Bounds on the lowest ²E′ and ⁴A₂′ levels of three electrons on six charges 3/2 (triangle with its midpoints, R = 1.5 bohr)

Three electrons move in the continuum around fixed point charges: X(1), X(2) and X(3) form an equilateral triangle of side 2R, and X(4), X(5) and X(6) are the midpoints of the sides opposite them, in that order, where R = 1.5. In atomic units Ĥ = h₁ + h₂ + h₃ + 1/r₁₂ + 1/r₁₃ + 1/r₂₃, with h = −∇²/2 − (3/2)/r_X(1) − (3/2)/r_X(2) − (3/2)/r_X(3) − (3/2)/r_X(4) − (3/2)/r_X(5) − (3/2)/r_X(6). Energies omit the Coulomb energy among the centres, 9·(9/4)/1.5 + 3·(9/4)/2.598 + 3·(9/4)/3 ≈ 18.348. The point group is D3h, with X(1) at (1.73, 0, 0) and X(4) at (−0.87, 0, 0) and the others placed by symmetry. In each of the sectors ²E′ (transforming like x) and ⁴A₂′ (transforming like y(3x² − y²)), the levels are E₀ ≤ E₁ ≤ …, with each multiplet counted once. Enclose E₀.

Bounds are rounded outwards (lower ones and ρ down, upper ones up). Percentage gaps come from the printed numbers.

The simplest bound unites the centres. With the hydrogen-like g_A = −∇²/2 − 9/r_A, h = (1/6)g_X(1) + (1/6)g_X(2) + (1/6)g_X(3) + (1/6)g_X(4) + (1/6)g_X(5) + (1/6)g_X(6), so dropping the repulsion and filling each g's shells gives at least −91.125 for doublets (1s² 2s) and −60.75 for quartets (1s 2s 2p). The states of h below −2.06 are counted by the eigenvalues above 1 of its Birman–Schwinger kernel. Expanding that in 1224 Sturmians, with a bound on the rest, shows that eigenvalue number 24 is at most 0.961, so there are only 23: 5×a₁′ + 5×e′ + 3×a₂″ + 2×e″ + a₂′. Gaussian orbitals |i⟩ approximate those, and e″ + 2×e′ + 2×a₁′ + a₂′ more allow for correlation. Bounds on their residuals prove h ≥ Σ eᵢ|i⟩⟨i| − 2.06(1 − P), where P projects on all 32. These are the main ones used below, with their radius about the centre of charge, their mean inverse distance from each kind of centre (which shows where they sit) and their e:

orbital | √⟨r²⟩ | ⟨1/r_X(1)⟩ | ⟨1/r_X(4)⟩ | e
1a₁′ | 1.06 | 0.60 | 1.08 | −6.237
1e′ | 1.39 | 0.66 | 0.93 | −5.173
2e′ | 1.70 | 0.73 | 0.78 | −4.123
2a₁′ | 1.84 | 0.79 | 0.65 | −4.101
1a₂″ | 1.5 | 0.51 | 0.71 | −3.982
1e″ | 2.0 | 0.49 | 0.58 | −3.087

Without repulsion a configuration has its bare energy, the sum of its e. Bazley's projection restores part of the repulsion: by Cauchy–Schwarz, 1/r₁₂ is at least the operator that is (Q r₁₂ Q)⁻¹ on a set Q of orbital pairs and 0 elsewhere. One use of it is to split Ĥ into pairs, as half the sum of hᵢ + hⱼ + 2/rᵢⱼ. Each term is then above −10.291 (³E′) as a triplet and −10.914 (¹A₁′) as a singlet. That gives (3/4)(−10.291 − 10.914) ≥ −15.904 for doublets, which have on average 3/2 pairs of each kind, and (3/2)(−10.291) ≥ −15.437 for quartets, whose three pairs are all triplets. With the three projected repulsions kept together, a state with an electron outside P is only known to lie above the other two electrons' bound plus that electron's −2.06. That is a ceiling on the bounds, at −11.646 − 2.06 = −13.706 for doublets and −10.835 − 2.06 = −12.895 for quartets. With all pairs in Q, the sectors with the lowest bounds are:

sector | lowest configuration | bare | configurations | E₀ ≥
²E′ | (1a₁′)² 1e′ | −6.237 − 6.237 − 5.173 = −17.647 | 1972 | −15.562
²A₁′ | 1a₁′ (1e′)² | −6.237 − 5.173 − 5.173 = −16.583 | 1026 | −14.683
²A₂′ | 1a₁′ (1e′)² | −6.237 − 5.173 − 5.173 = −16.583 | 941 | −14.498
²A₂″ | (1a₁′)² 1a₂″ | −6.237 − 6.237 − 3.982 = −16.456 | 874 | −14.433
²E″ | (1a₁′)² 1e″ | −6.237 − 6.237 − 3.087 = −15.561 | 1668 | −13.757
⁴A₂′ | 1a₁′ (1e′)² | −6.237 − 5.173 − 5.173 = −16.583 | 453 | −14.877
⁴A₁′ | 1a₁′ 1e′ 2e′ | −6.237 − 5.173 − 4.123 = −15.533 | 418 | −13.936
⁴E′ | 1a₁′ 1e′ 2e′ | −6.237 − 5.173 − 4.123 = −15.533 | 864 | −13.916
⁴E″ | 1a₁′ 1e′ 1a₂″ | −6.237 − 5.173 − 3.982 = −15.392 | 786 | −13.693
⁴A₁″ | 1a₁′ 1e′ 1e″ | −6.237 − 5.173 − 3.087 = −14.497 | 397 | −12.963

The next bare energies in ²E′ are (1a₁′)² 2e′ at −16.597, 1a₁′ (1e′)² at −16.583 and 1a₁′ 1e′ 2e′ at −15.533. The next bare energies in ⁴A₂′ are 1a₁′ 1e′ 2e′ at −15.533, 1a₁′ (2e′)² at −14.483 and (1e′)² 2a₁′ at −14.447. With Q limited to pairs of the lowest orbitals (40 s in all), the ceiling and the first two levels' bounds are:

orbitals | ²E′ ceiling | E₀ ≥ | E₁ ≥ | ⁴A₂′ ceiling | E₀ ≥ | E₁ ≥
3 | −13.772 | −15.836 | −15.711 | −12.941 | −15.005 | −14.990
5 | −13.767 | −15.677 | −14.973 | −12.931 | −14.955 | −14.031
6 | −13.744 | −15.647 | −14.843 | −12.918 | −14.936 | −14.018
9 | −13.739 | −15.638 | −14.839 | −12.917 | −14.934 | −14.017
13 | −13.727 | −15.606 | −14.807 | −12.906 | −14.906 | −13.992
23 | −13.721 | −15.593 | −14.792 | −12.903 | −14.896 | −13.967
28 | −13.713 | −15.575 | −14.776 | −12.899 | −14.885 | −13.958
32 | −13.706 | −15.562 | −14.764 | −12.895 | −14.877 | −13.942

For a normalized ψ of K symmetrized correlated Gaussians, λ = ⟨Ĥ⟩ is an upper bound and r = (Ĥ − λ)ψ is the residual. If λ < ρ ≤ E₁, then (Ĥ − E₀)(Ĥ − ρ) ≥ 0, which gives Temple's E₀ ≥ λ − ‖r‖²/(ρ − λ). Even with half its kinetic energy, h is certified to stay above −7.8. So with T the electrons' kinetic energy and any s > 0, Ĥ + c ≥ (T + s)/2 for c = 23.4 + s/2. Dividing the product by Ĥ + c discounts the residual's short wavelengths, and gives the weighted bound E₀ ≥ λ − μ(ρ + c)/(ρ − λ) for a certified μ ≥ 2⟨r|(T + s)⁻¹|r⟩. Both norms are rounded up far enough to cover the rounding of λ.

²E′ has ρ = −14.764, s = 5 and c = 25.9:

K | λ | ‖r‖² | μ | Temple's bound | weighted bound | seconds
1 | −14.875 | 6.38 | 0.616 | −72.4 | −76.675 | 0.2
2 | −15.166 | 6.28 | 0.368 | −30.8 | −25.361 | 0.6
4 | −15.272 | 5.03 | 0.246 | −25.18 | −20.665 | 1.2
8 | −15.383 | 4.54 | 0.162 | −22.72 | −18.298 | 3.0
16 | −15.450 | 3.22 | 0.0756 | −20.15 | −16.678 | 8.3
32 | −15.481 | 2.30 | 0.0348 | −18.69 | −16.022 | 27
64 | −15.494 | 1.54 | 0.0130 | −17.61 | −15.693 | 100

In the last row ρ − λ = 0.730, so the weighted bound subtracts 0.0130·11.136/0.730 ≤ 0.199.

⁴A₂′ has ρ = −13.942, s = 5 and c = 25.9:

K | λ | ‖r‖² | μ | Temple's bound | weighted bound | seconds
1 | −14.408 | 6.59 | 0.490 | −28.6 | −26.982 | 0.2
2 | −14.633 | 6.38 | 0.312 | −23.87 | −20.033 | 0.3
4 | −14.747 | 4.89 | 0.145 | −20.83 | −16.901 | 0.9
8 | −14.809 | 3.66 | 0.0680 | −19.04 | −15.747 | 2.4
16 | −14.837 | 2.33 | 0.0258 | −17.45 | −15.182 | 7.8
32 | −14.848 | 1.47 | 0.00864 | −16.48 | −14.963 | 30
64 | −14.8514 | 0.818 | 0.00286 | −15.751 | −14.8891 | 110

In the last row ρ − λ = 0.9094, so the weighted bound subtracts 0.00286·11.958/0.9094 ≤ 0.0377.

Here are the lower bounds together. In brackets is each one's gap to the best upper bound, relative to the ionization energy (the ion's ground energy, from a separate trial function, less this level's upper bound: −11.614 + 15.494 = 3.880 for ²E′) and the mean electron repulsion (1.639 for ⁴A₂′).

method | ²E′ | ⁴A₂′
united centres | −91.125 (1949%) | −60.75 (2800%)
bare | −17.647 (55%) | −16.583 (106%)
pairs | −15.904 (11%) | −15.437 (36%)
Bazley, 32 orbitals | −15.562 (1.8%) | −14.877 (1.6%)
Temple | −17.61 (55%) | −15.751 (55%)
weighted | −15.693 (5.1%) | −14.8891 (2.3%)
E₀ ∈ | [−15.562, −15.494] | [−14.877, −14.8514]

⁴A₂′ − ²E′ is in [0.617, 0.7106], and the first row whose bound on ⁴A₂′ proves that order is "pairs". Adding at least 18.348 for the centres puts ²E′ above 2.786, at least 6.161 above separated centres with one 1s electron on a charge 3/2, one 1s electron on another charge 3/2 and one 1s electron on another charge 3/2 (−9/8 − 9/8 − 9/8 = −3.375). Adding at least 18.348 for the centres puts ⁴A₂′ above 3.471, at least 6.846 above separated centres with one 1s electron on a charge 3/2, one 1s electron on another charge 3/2 and one 1s electron on another charge 3/2. The lowest doublet is ²E′, as the same methods give ²A₁′ ≥ −14.683, ²A₂′ ≥ −14.498, ²A₂″ ≥ −14.433 and at least −13.757 in every other sector. The lowest quartet is ⁴A₂′, as the same methods give ⁴A₁′ ≥ −13.936, ⁴E′ ≥ −13.916, ⁴E″ ≥ −13.693 and at least −12.963 in every other sector. The last trial functions have these means, which are not bounds (Σ runs over the electrons or their pairs, and equivalent centres are averaged):

state | kinetic energy | r₁₂ | Σ1/rᵢⱼ | Σ1/r_X(1) | Σ1/r_X(4)
²E′ | 4.068 | 1.86 | 1.971 | 1.927 | 2.858
⁴A₂′ | 4.762 | 2.07 | 1.639 | 1.998 | 2.725